Ground-state phase diagram of the 4-state Potts model on the star lattice

The infinite star lattice has sites (0,−5), (−5,0), (5,0), (3,1), (1,3), (0,5), repeated with periods (4,4) and (−4,8), with metric R² = x² + xy + y². Each site has one of 4 colours s, and H = Σ J δ(sᵢ, sⱼ), counting each pair once, with couplings labelled by symmetry class.

class | R² | example | pairs per site
1 | 3 | (5,0) to (3,1) | 1
2 | 4 | (3,1) to (1,3) | 1/2
6 | 28 | (5,0) to (−1,4) | 1

Bound the ground-state energy per site, E₀, for all real J₁, J₂ and J₆.

With spatial averages P = ⟨δ(sᵢ, sⱼ)⟩, the energy per site is E = J₁P₁ + (1/2)J₂P₂ + J₆P₆. An inequality that holds in every state of a small cluster can be averaged over all the cluster's symmetry images. That makes it a linear constraint on these moments in any configuration, periodic or not. Below, a, b, c, … are the values on a cluster's sites, in order, and brackets give the classes of their pairs.

On the parallelogram a (5,0), b (3,1), c (1,3), d (−1,4) [ab, cd in class 1; bc in 2; da in 6], one of a = b, b = c, c = d, d ≠ a must fail. Their failure rates obey 2(1 − P₁) + (1 − P₂) + (P₆) ≥ 1, or L₁ = 2 − 2P₁ − P₂ + P₆ ≥ 0.
On the parallelogram a (1,3), b (−1,4), c (5,0), d (3,1) [ab, cd in 1; da in 2; bc in 6], one of a = b, b = c, c = d, d ≠ a must fail. Their failure rates obey 2(1 − P₁) + (1 − P₆) + (P₂) ≥ 1, or L₂ = 2 − 2P₁ + P₂ − P₆ ≥ 0.
On (5,0), (3,1), (−1,4) [ab in 1; bc in a further class 3, with R² = 13; ac in 6], weights 1, 1, −1 give ⟨Σ N²⟩ = 3 + 2P₁ − 2P₆ − 2P₃ ≥ 1, or 1 + P₁ − P₆ − P₃ ≥ 0. Here N is the total weight of the sites of one colour, and 4 integers with a given sum have the least Σ N² when as equal as possible. On (3,−4), (5,0), (1,3) [bc in 3; ab in 6; ac in a further class 7, with R² = 39], weights −1, 1, 1 give ⟨Σ N²⟩ = 3 − 2P₆ + 2P₃ − 2P₇ ≥ 1, or 1 − P₆ + P₃ − P₇ ≥ 0. On a (4,−1), b (5,0), c (7,0), d (3,1), e (1,3) [ab, ad, bd in 1; bc, de in 2; ac, ae, be, cd in 3; ce in a further class 5, with R² = 27], unit weights give ⟨Σ N²⟩ = 5 + 6P₁ + 4P₂ + 8P₃ + 2P₅ ≥ 4+1+1+1, or −1 + 3P₁ + 2P₂ + 4P₃ + P₅ ≥ 0. On a (3,−4), b (4,−3), c (−3,−1), d (5,0), e (−4,1), f (1,3), g (−1,4) [ab, ce, fg in 1; bd, df in 3; ac, bf, eg in 5; ad, dg in 6; ae, af, bc, bg, cg, ef in 7; ag, be, cf in a further class 8′, with R² = 48; cd, de in a further class 12, with R² = 73], weights 1, 1, 1, −2, −1, −1, 2 give ⟨Σ N²⟩ = 13 − 4P₁ − 12P₆ − 4P₅ + 8P₇ ≥ 1, or 3 − P₁ − 3P₆ − P₅ + 2P₇ ≥ 0. Adding these four with weights 6, 2, 1 and 1 cancels P₃, P₅ and P₇ and leaves L₃ = 10 + 8P₁ + 2P₂ − 11P₆ ≥ 0.
On (5,0), (3,1), (−1,4) [ab in 1; bc in 3; ac in 6], weights 1, 1, −1 give ⟨Σ N²⟩ = 3 + 2P₁ − 2P₆ − 2P₃ ≥ 1, or 1 + P₁ − P₆ − P₃ ≥ 0. On (3,−4), (5,0), (1,3) [bc in 3; ab in 6; ac in 7], weights −1, 1, 1 give ⟨Σ N²⟩ = 3 − 2P₆ + 2P₃ − 2P₇ ≥ 1, or 1 − P₆ + P₃ − P₇ ≥ 0. On a (4,−3), b (4,−1), c (5,0), d (7,0), e (3,1), f (1,3) [bc, be, ce in 1; ab, cd, ef in 2; ac, ae, bd, bf, cf, de in 3; ad, af, df in 5], unit weights give ⟨Σ N²⟩ = 6 + 6P₁ + 6P₂ + 12P₃ + 6P₅ ≥ 4+4+1+1, or −2 + 3P₁ + 3P₂ + 6P₃ + 3P₅ ≥ 0. On a (3,−4), b (4,−3), c (−3,−1), d (5,0), e (−4,1), f (1,3), g (−1,4) [ab, ce, fg in 1; bd, df in 3; ac, bf, eg in 5; ad, dg in 6; ae, af, bc, bg, cg, ef in 7; ag, be, cf in 8′; cd, de in 12], weights 1, 1, 1, −2, −1, −1, 2 give ⟨Σ N²⟩ = 13 − 4P₁ − 12P₆ − 4P₅ + 8P₇ ≥ 1, or 3 − P₁ − 3P₆ − P₅ + 2P₇ ≥ 0. Adding these four with weights 12, 6, 1 and 3 cancels P₃, P₅ and P₇ and leaves L₄ = 25 + 12P₁ + 3P₂ − 27P₆ ≥ 0.

These, with the obvious P₁ ≥ 0, P₂ ≥ 0, 1 − P₂ ≥ 0, P₆ ≥ 0 and 1 − P₆ ≥ 0, enclose a polytope with 12 vertices. As E is linear, its least value at a vertex bounds E₀ from below.

vertex | k with Lₖ = 0 | P₁ | P₂ | P₆ | E
I | 1, 2 | 1 | 1 | 1 | (2J₁ + J₂ + 2J₆)/2
II | 1, 2 | 1 | 0 | 0 | J₁
III | – | 0 | 1 | 1 | (J₂ + 2J₆)/2
IV | – | 0 | 0 | 0 | 0
V | 4 | 0 | 2/3 | 1 | (J₂ + 3J₆)/3
VI | 1 | 1/2 | 1 | 0 | (J₁ + J₂)/2
VII | – | 0 | 1 | 0 | J₂/2
VIII | 2 | 1/2 | 0 | 1 | (J₁ + 2J₆)/2
IX | 4 | 1/6 | 0 | 1 | (J₁ + 6J₆)/6
X | 3, 4 | 5/84 | 0 | 20/21 | (5J₁ + 80J₆)/84
XI | 3, 4 | 0 | 5/21 | 20/21 | (5J₂ + 40J₆)/42
XII | 3 | 0 | 0 | 10/11 | 10J₆/11

Periodic structures realize these:
I: colour 1 everywhere.
II: colour 1 where x − y ≡ 2 mod 3; otherwise colour 2 (6-site cell).
III: colour 1 where 4x − y ≡ 4, 8 mod 12; colour 2 for 5, 7; otherwise colour 3 (6-site cell).
IV: colour 1 where 4x − y ≡ 7, 11 mod 12; colour 2 for 4, 5; otherwise colour 3 (6-site cell).
V: colour 1 where 5x + y ≡ 4, 8 mod 24; colour 2 for 16, 20; colour 3 for 1, 11, 13, 23; otherwise colour 4 (12-site cell).
VI: colour 1 at (4,−3), (4,−1), (5,0), (7,0), (3,1), (1,3); colour 2 at (1,−4), (3,−4), (−1,−3), (−3,−1), (0,5), (0,7); otherwise colour 3, with periods (12,0), (0,12) (18-site cell).
VII: colour 1 where x ≡ 0 mod 12; colour 2 for 5, 7; colour 3 for 1, 3, 8; otherwise colour 4 (18-site cell).
VIII: colour 1 at (1,−4), (−3,−1), (4,−1), (−5,0), (7,0), (−9,1), (8,1), (−4,3), (1,3), (−3,4), (−5,5), (0,5); otherwise colour 2, with periods (8,8), (−8,16) (24-site cell).
IX: colour 1 at (−3,−1), (−9,1), (1,3), (−5,5); colour 2 at (4,−1), (8,1), (−4,3), (0,5); colour 3 at (0,−5), (3,−4), (4,−3), (5,0), (−4,1), (−1,4), (0,7), (1,8); otherwise colour 4, with periods (8,8), (−8,16) (24-site cell).

No structure was found for X, XI or XII, so the bounds do not meet everywhere. At J₁ = 1, J₂ = 1, J₆ = −1, for example, XII and IX give −10/11 ≤ E₀ ≤ −5/6, a gap of 4.1% of the range of the realized vertices' energies, −5/6 to 1. A realized vertex is a ground state wherever no adjacent vertex (in brackets) is lower, for example:
III: J₁ ≥ 0 (I), J₂ ≤ 0 (V), J₆ ≤ 0 (VII).
IV: J₁ ≥ 0 (II), J₂ ≥ 0 (VII), J₆ ≥ 0 (XII).
V: J₂ ≥ 0 (III), J₁ ≥ 2J₂ (IX), 9J₂ + 2J₆ ≤ 0 (XI).
VI: J₁ + 2J₆ ≥ 0 (I), J₁ ≥ J₂ (II), J₁ ≤ 0 (VII).
VII: J₆ ≥ 0 (III), J₂ ≤ 0 (IV), J₁ ≥ 0 (VI).
VIII: J₁ + J₂ ≥ 0 (I), J₁ ≥ 2J₆ (II), J₁ ≤ 0 (IX).
IX: 2J₂ ≥ J₁ (V), J₁ ≥ 0 (VIII), 9J₁ + 4J₆ ≤ 0 (X).

The last table starts from the box in which each moment has its own range, and admits the Lₖ by cluster size. It counts the region's vertices and those that a structure realizes. The searches whose results were kept took 0.1 s.

inequalities | vertices | realized | relative volume
none | 8 | 5 | 1.20
up to 4 sites | 8 | 7 | 1.002
up to 7 sites | 12 | 9 | 1.000